Delsarte–Yudin and Cohn–Woo three-point bounds for 8 axes on ℝP² with the frame potential (1 − r²)⁵

N = 8 undirected axes in ℝ³ act as classical particles. Two at an angle θ have the distance r = sin θ. The energy E sums (1 − r²)⁵ over all 28 pairs, and E₀ is its minimum.

Bounds are rounded outwards (lower ones down, upper ones up). The percentages that pairs and triples leave or close come from the printed bounds, and shares of the slack are rounded so that they add up.

With t = cos²θ, a pair has f(t) = t⁵. The zonal polynomials of ℝP² are P₁ = (3t − 1)/2, P₂ = (35t² − 30t + 3)/8, P₃ = (231t³ − 315t² + 105t − 5)/16, P₄ = (6435t⁴ − 12012t³ + 6930t² − 1260t + 35)/128, … By the addition theorem, each structure factor S_k = 1 + (1/4) Σ_pairs P_k(t) is a sum of squares. For h = Σ c_k P_k,
E = 32 c₀ − 4 h(1) + Σ_pairs (f − h) + 4 Σ_(k≥1) c_k S_k,
so E₀ ≥ 32 c₀ − 4 h(1) if h ≤ f and c₁, c₂, … ≥ 0.

Where should h touch f? The uniform moments are ⟨t^j⟩ = 1/3, 1/5, 1/7, … If S₁ to S_m vanished, a particle's 7 partners would have Σ t^j = 8⟨t^j⟩ − 1 = 5/3, 3/5, 1/7, … up to j = m. Rule m, the Gauss or Radau quadrature for these sums, puts w partners at each root t of a polynomial. As f's derivatives are nonnegative, its Hermite interpolant there is an h ≤ f. Each has c_k ≥ 0, and proves E₀ ≥ 4 Σ w f. The last column is the rule's own 1 + Σ w P_(m+1)(t), which no real configuration can make negative. All entries are calculated from the unrounded t and w.
m | polynomial | t (w) | f(t) | lower bound | S_(m+1)
1 | 21t − 5 | 5/21 (7) | 0.0007652 | 0.021 | −0.89
2 | t(25t − 9) | 0 (2.37), 9/25 (4.63) | 0, 0.006047 | 0.1119 | 1.1
At m = 3, 35t² − 3 has a root outside (0, 1). Rule 2 has S₄ = 2.6, S₅ = −0.71, S₆ = 1.3, S₇ = 1.6, S₈ = 1.1. Imposing S_k ≥ 0 up to k = 14 gives 0.1233.

For an explicit h of degree 2, round the nodes to 0, 0.35, 0.35 (doubled where h is tangent). Calculated unrounded and shown to 5 decimals, f's divided differences are
order 0: 0, 0.00525, 0.00525
order 1: 0.01501, 0.07503
order 2: 0.1715
h = 0.01501t + 0.1715t(t − 0.35)
= −0.04502t + 0.1715t²
= 0.01929 + 0.06799 P₁ + 0.0392 P₂.
Here f − h = t(t − 0.35)² f⁽³⁾(ξ)/6 ≥ 0, h(1) = 0.12648 and E₀ ≥ 0.111.

Could real particles follow rule 2? Call its shells A, B. The polynomials ℓ_a = Σ ℓ_ak P_k that are 1 on shell a and 0 on the others are 0.0741 − 1.8519 P₁, 0.9259 + 1.8519 P₁. Sums of their products would be uniform averages, so a pair in shell c, at t, would carry 8 Σ ℓ_ak ℓ_bk P_k(t)/n_k − ℓ_a(1)δ_bc − ℓ_b(1)δ_ac triangles with the other sides a and b, where n_k = 1, 5 counts harmonics. The table uses the unrounded t and ℓ.
ab on c | Gram determinant (best signs) | count
AA on A | 1 | 0.856
AB on A | 0.64 | 0.514
BB on A | 0.28 | 4.115
AA on B | 0.64 | 0.263
AB on B | 0.28 | 2.107
BB on B | 0.352 | 1.523
The counts aren't all integers.

For three distinct particles x, y, z let u = x·y, v = x·z, p = y·z − uv and q = (1 − u²)(1 − v²). The zonal polynomials of the azimuths about x become Q₀ = 1, Q₁ = p, Q₂ = 2p² − q, Q₃ = 4p³ − 3pq, Q₄ = 8p⁴ − 8p²q + q², Q₅ = 16p⁵ − 20p³q + 5pq², … Averaged over triples, for i, j of the parity of k, M_k[i, j] = 6⟨u^i v^j Q_k⟩ + ⟨u^(i+j) (1 − u²)^k⟩ is positive semidefinite, by the same addition theorem, and the Gram determinant requires q ≥ p². A semidefinite program adds this up to total degree D, and interval arithmetic verifies its bound.
D | moments | nearest shells t (w) with w > 0.06, uncertified | lower bound | seconds
8 | 14 | 0 (0.2), 0.02 (2.4), 0.37 (4.3) | no gain | 0.4
12 | 33 | 0.04 (3), 0.38 (4) | 0.1416 | 0.4
16 | 63 | 0.004 (0.7), 0.04 (2.2), 0.36 (1.2), 0.4 (2.8) | 0.1484 | 0.9
20 | 107 | 0.004 (0.6), 0.04 (2.3), 0.39 (4.1) | 0.1489 | 8.2
24 | 168 | 0.005 (1.1), 0.06 (1.9), 0.34 (1.1), 0.4 (2.9) | 0.1502 | 48
At D = 12 and 20 the partners aren't all resolved into sharp shells. Each t is a group's mean, and the rms spread about the means is 0.04 and 0.03.

The best of 1000 numerical descents has, numerically, the point group D2h and 4 kinds of site (4 + 2 + 1 + 1). Its pairs lie at t = 0 (×3), 0.020 (×2), 0.029 (×4), 0.076 (×2), 0.169 (×2), 0.340 (×2), 0.362 (×4), 0.430 (×4), 0.438 (×1), 0.440 (×4), where f = 0, 3×10⁻⁹, 2×10⁻⁸, 2.612×10⁻⁶, 0.0001382, 0.004549, 0.006195, 0.01467, 0.01613, 0.01653 (at the unrounded t). Its verified energy gives 0.1502 ≤ E₀ ≤ 0.1751. Pairs alone leave 30% of the upper bound. Triples close 0% of that at D = 8, 35.3% at D = 12, 48.5% at D = 16, 49.4% at D = 20 and 51.9% at D = 24, leaving 14%.

At D = 12 the gain over pairs (uncertified) falls to under 1% without M₁, under 1% without M₂, under 1% without M₃, 72% without M₄ and 52% without M₅. It stays above 95% without any one of q ≥ p² and M₀. These tests don't cover the other constraints. At D = 24, S₁ to S₆ are 0.0082, 0.049, 1.1, 2.1, 0.39, 0.30 in the relaxed optimum and 0.0086, 0.12, 1.0, 2.1, 0.46, 0.40 in the trial. On the trial, the certificate's slack comes from M₄ (36%), M₅ (23%), M₂ (15%), M₃ (9%) and smaller terms (17%).